Freezing one spin at a time: a lower bound for heptazine in the Hubbard model

The molecule is C₆H₃N₇, with the SMILES C1=NC2=NC=NC3=NC=NC(=N1)N23. Its 13 heavy atoms, numbered in that order, have one π orbital each, and the 15 bonds are 1–2–…–12, 1–12, 3–13, 7–13 and 11–13. The Hamiltonian is H = −t Σ hᵢⱼ + Σ εᵢnᵢ + U Σ nᵢ↑nᵢ↓, where hᵢⱼ = Σσ (c†ᵢσ cⱼσ + h.c.) hops along a bond. Here t = 1 and U = 6, so energies are in units of t. The site energy εᵢ is −0.5 on nitrogens 2, 4, 6, 8, 10 and 12, −4.5 on nitrogen 13, and 0 elsewhere.

We bound E₀, the lowest energy of this finite lattice model with 14 π electrons, from below using only 13×13 matrices.

Bounds are rounded outwards (lower ones down, upper ones up), unless marked “about”. Gaps and percentages come from the printed numbers.

The Hückel levels are −5.142, −2.071, −2 (twice), −1.281 (twice), −0.500, 0.294, 0.781 (twice), 1.500 (twice) and 1.919, so 14 free electrons close a shell below a gap of 0.794. Minimizing the one-body part and the interaction separately gives about −22.55. From above, the best determinant found, which breaks spin symmetry with |n↑ − n↓| up to 0.89, gives −10.525 and a matrix-product state of bond dimension 200 gives E₀ ≤ −11.774, a correlation energy of 1.249.

Every multiplet has a state with seven electrons of each spin. Write H = H↑ + H↓, where H↑ has the up spins' one-body terms and half of the interaction. The down electrons don't move in H↑ (a Falicov–Kimball model), so its minimum is found by freezing them on seven atoms, raising those by 3, and filling the lowest seven levels. H↓ has the same minimum. There are 1,716 patterns, in 308 symmetry classes, and all were bounded in interval arithmetic in 0.03 s. These are the lowest eight and the highest two. A bond is cut if just one of its ends holds a frozen electron.

frozen on | equivalent patterns | bonds cut | moving electrons there | energy ≥
{1, 2, 3, 5, 7, 9, 11} | 6 | 13 | 1.51 | −8.3061
{1, 3, 5, 7, 9, 11, 13} | 1 | 12 | 1.58 | −7.8771
{1, 3, 5, 6, 7, 8, 11} | 6 | 11 | 1.52 | −7.7128
{1, 3, 5, 7, 8, 9, 10} | 6 | 10 | 1.53 | −7.6547
{1, 3, 4, 6, 7, 9, 11} | 3 | 13 | 1.62 | −7.6545
{1, 3, 4, 5, 7, 8, 11} | 6 | 11 | 1.57 | −7.5876
{1, 2, 3, 5, 7, 8, 11} | 6 | 11 | 1.57 | −7.5740
{1, 2, 4, 5, 7, 9, 11} | 3 | 12 | 1.63 | −7.5712
{2, 3, 4, 5, 6, 10, 13} | 6 | 6 | 1.75 | −4.4271
{4, 5, 6, 8, 9, 10, 13} | 3 | 7 | 1.88 | −4.3989

With {1, 2, 3, 5, 7, 9, 11} frozen, the filled levels are −4.902, −1.306, −1.212, −1.019, −0.766, −0.584 and 1.482, and the next is 3.165. Before rounding, the filled levels add up to the table's first energy, so E₀ ≥ 2×(−8.3061) = −16.6122. That closes 55% of the distance from −22.55 to the upper bound and leaves 387% of the correlation energy.

Nothing yet makes the frozen and the moving electrons share one density, as the two spins do at Sᶻ = 0 in any multiplet. Adding Σ wᵢ(nᵢ↑ − nᵢ↓) to H↑ and subtracting it from H↓ leaves H unchanged, and keeps the halves mirror images. A moving electron now pays wᵢ and a frozen one −wᵢ. The table gives mean densities per spin and atom for the pattern above, each rounded on its own, and tuned values of w, with w₁ = 0.

equivalent atoms | frozen | moving | trial state | w
1, 5, 9 | 1 | 0.15 | 0.49 | 0
2, 4, 6, 8, 10, 12 | 1/6 | 0.86 | 0.51 | 0.25
3, 7, 11 | 1 | 0.15 | 0.50 | −0.03
13 | 0 | 0.96 | 0.93 | 0.82

lowest patterns now | bonds cut | filled levels' sum ≥ | Σw over the pattern | energy ≥
{2, 4, 6, 8, 10, 12, 13} | 15 | −4.2152 | 2.32 | −6.5352
{2, 3, 4, 6, 8, 10, 12} | 11 | −5.0643 | 1.47 | −6.5343
{1, 3, 5, 7, 9, 11, 13} | 12 | −5.8026 | 0.73 | −6.5326
{1, 2, 4, 6, 8, 10, 12} | 10 | −5.0281 | 1.5 | −6.5281
{1, 2, 3, 5, 7, 9, 11} | 13 | −6.2584 | 0.16 | −6.4184
{2, 4, 6, 8, 9, 10, 11} | 9 | −5.1543 | 1.22 | −6.3743

So E₀ ≥ 2×(−6.5352) = −13.0704, and the gap shrinks by 73%, to 104% of the correlation energy. For other electron numbers N the same steps give:

U | N | a lowest pattern at w = 0 | bonds cut | E₀ ≥ | with tuned w | E₀ ≤ (determinant)
6 | 12 | {1, 3, 4, 5, 7, 9} | 10 | −20.824 | −16.537 | −13.443
6 | 16 | {3, 4, 5, 6, 7, 9, 10, 11} | 7 | −6.098 | −3.834 | −0.773